Weighted clusters for the SU(4) Heisenberg model on the stacked honeycomb lattice, J = (1, 1)

SU(4) spins, each with four colours, sit on the infinite stacked honeycomb lattice (identical layers directly above each other). Its 3D cell has two sites (A1, A2), and A2(−1,0,0) is A2 shifted by (−1,0,0) cells. Each cell's five bonds form two symmetry classes:
class 1, J₁ = 1: A1–A2, A1–A2(−1,0,0), A1–A2(0,−1,0) (in a layer, making sheets)
class 2, J₂ = 1: A1–A1(0,0,1), A2–A2(0,0,1) (between layers, making chains)
H = Σ J Pᵢⱼ counts each bond once. Pᵢⱼ swaps two sites' colours. Bound the ground-state energy per site, e.

Bounds are rounded outwards (lower ones down, upper ones up), and a tiny safety margin can shift even round values. Unless stated otherwise, gaps and percentages come from the printed numbers.

Let p₁, p₂ be the means of ⟨P⟩ over each class. Then e = 1.5 p₁ + p₂. The contents of Young diagrams with at most four rows show 3p₁ + 2p₂ ≥ −3 on a five-arm star (A1, A2, A1(0,0,1), A1(0,0,−1), A2(−1,0,0), A2(0,−1,0)). Multiplying by 0.5 gives e ≥ −1.5000.

Any state bounds e from above. These repeat a unit along the given cell vectors, perhaps with commuting or disjoint gates on top, so that interval arithmetic can evaluate them on the infinite lattice.
optimized unit | repeated by | e ≤
four unentangled spins | (1,0,0) (0,1,0) (0,0,2) | 10⁻⁶
one 8-site cluster | (1,0,1) (1,−1,−1) (0,1,−2) | −0.6915
one 8-site cluster joined by four 2-site gates | (1,0,1) (1,−1,−1) (0,1,−2) | −0.7625

For Anderson's cluster bound, spread one cell's total couplings, 3 for p₁ and 2 for p₂, over the matching terms in a cluster, to make an operator W. Averaged over its symmetry copies, ⟨W⟩ = 2e in the ground state, so e ≥ λ/2 for its lowest eigenvalue λ. The weights can be tuned, and other terms added with weights that cancel over equivalent places, since neither changes that average. These are five of 27 clusters tried with tuned weights, each the best trade-off of bound and simplicity in its size range, except IV, picked as a weaker contrast:
I, A1 with four of its five neighbours: A1, A2(−1,0,0), A2(0,−1,0), A1(0,0,1), A1(0,0,−1)
II, A1 with its five neighbours: A1, A1(0,0,1), A1(0,0,−1), A2, A2(−1,0,0), A2(0,−1,0)
III, a class-2 bond with six of its eight neighbours: A1, A1(0,0,1), A2(−1,0,0), A2(0,−1,0), A2(−1,0,1), A2(0,−1,1), A2, A1(0,0,−1)
IV, a class-2 bond with six of its eight neighbours: A1, A1(0,0,1), A2, A2(−1,0,0), A2(0,−1,0), A2(0,0,1), A2(−1,0,1), A2(0,−1,1)
V, A1 with its five neighbours and four further sites: A1, A2, A2(−1,0,0), A2(0,−1,0), A1(0,0,1), A1(0,0,−1), A2(−1,0,1), A2(−1,0,−1), A2(0,−1,1), A2(0,−1,−1)

The table has certified lower bounds on e, with the number of free weights in brackets. The gap is from a row's best bound to the best trial state's energy, relative to 1.3875, that state's depth below the infinite-temperature energy 0.625.
cluster | sites | bonds by class | equal weights | tuned weights | added pair terms | added three-site terms | gap | seconds
I | 5 | 2+2 | −2.0001 | none free | none free | none free | 89% | 0.1
II | 6 | 3+2 | −1.5001 | none free | none free | none free | 53% | 0.1
III | 8 | 5+4 | −1.7200 | −1.4752 (4) | −1.4656 (11) | −1.4402 (32) | 49% | 3
IV | 8 | 6+4 | −1.6857 | −1.5994 (1) | none free | −1.5994 (2) | 60% | 0.6
V | 10 | 7+6 | −1.5815 | −1.4429 (3) | −1.4268 (9) | not run | 48% | 8
On V, tuned weights close 17% of the gap from −1.5815 and added pair terms 2.0%. The 6 sites of II beat the 8 of IV by 0.0993.

Number the sites of V from 1 to 10. Each row's terms share its weight evenly.
for | terms | equal weight | mean in a ground state of that W | tuned weight
p₁ | 1–2 | 3/7 | −0.727 | 0.7
p₁ | 1–3, 1–4 | 6/7 | −0.673 | 2
p₁ | 5–7, 5–9, 6–8, 6–10 | 12/7 | −0.829 | 0.3
p₂ | 1–5, 1–6 | 2/3 | −0.145 | 1.4
p₂ | 3–7, 3–8, 4–9, 4–10 | 4/3 | −0.568 | 0.6
Equal weights let p₂ be −0.568 on 3–7 but −0.145 on the equivalent 1–5. Tuning gives these two terms the weights 0.15 and 0.70, and both means become −0.242 in a mixture of the tuned W's lowest states. For the Young diagrams [3,3,2,2], [3,3,3,1], [4,2,2,2], [4,3,2,1], [5,2,2,1], W's lowest levels are −2.8871, −2.8798, −2.8362, −2.8250, −2.7361, and no other sector goes below the least of them. With these rounded weights, interval Cholesky factorization proves W ≥ −2.8871, so e ≥ −1.4436. The table's −1.4429 comes from a separate certificate, with the weights tuned to seven decimals.

That optimum still tells apart operators that the lattice makes equivalent. Added terms equalize the sets (a), (b) and (c) in turn, each the best of up to four tried, using five of the six further free weights.
set | added terms | mean just before its turn | weight
(a) | P on 1–7, 1–8, 1–9, 1–10 | 0.310 | 0.398
(a) | P on 2–5, 2–6 | 0.302 | −0.208
(a) | P on 3–5, 3–6, 4–5, 4–6 | 0.180 | −0.19
(b) | P on 2–3, 2–4 | −0.849 | −0.138
(b) | P on 3–4 | −0.719 | 0.095
(b) | P on 7–9, 8–10 | −0.818 | 0.043
(c) | P on 2–7, 2–8, 2–9, 2–10 | 0.268 | −0.102
(c) | P on 3–9, 3–10, 4–7, 4–8 | 0.372 | 0.102
The five earlier weights are now 0.872, 1.964, 0.164, 1.349, 0.651. With this rounding, W ≥ −2.8554, so e ≥ −1.4277, a gain of 0.0159. With unrounded weights, the three steps bring 55%, 31% and 14% of the gain. The table's −1.4268 comes from a separate certificate, with all nine free weights tuned to seven decimals.

The best lower bound is the table's entry for V with added pair terms, whose certificate isn't printed. So −1.4268 ≤ e ≤ −0.7625, which is 0.7625 to 1.4268 below the unentangled state's 0. Diagonalizing 8 sites with periods (1,0,1) (1,−1,−1) (0,1,−2) gives an uncertified −1.5000, which the lower bound rules out for the infinite lattice.
uncertified mean | optimum of cluster V | best trial state | difference × coefficient in e
p₁ | −0.8333 | −0.3328 | 0.7508
p₂ | −0.1767 | −0.2634 | −0.0867
The last column adds up to 0.6641, which differs from cluster V's gap of 0.6643 owing to rounding.

Retuning cluster III, without added terms, at other values of J₂ gives these bounds, beside its uncertified means:
J₂ | e ≥ | p₁ | p₂
0.25 | −1.4503 | −0.99 | 0.15
0.5 | −1.4274 | −0.96 | 0.04
0.75 | −1.4332 | −0.91 | −0.08
1.25 | −1.6207 | −0.48 | −0.72
1.5 | −1.8118 | −0.41 | −0.80
2 | −2.2388 | −0.30 | −0.89
Used as a trial state at another J₂, the original ground state has energy e + (p₂)(J₂ − 1), which can't be below that row's bound. Since e ≤ −0.7625, J₂ = 0.25 gives p₂ ≤ (−1.4503 + 0.7625)/(−0.75) ≤ 0.918.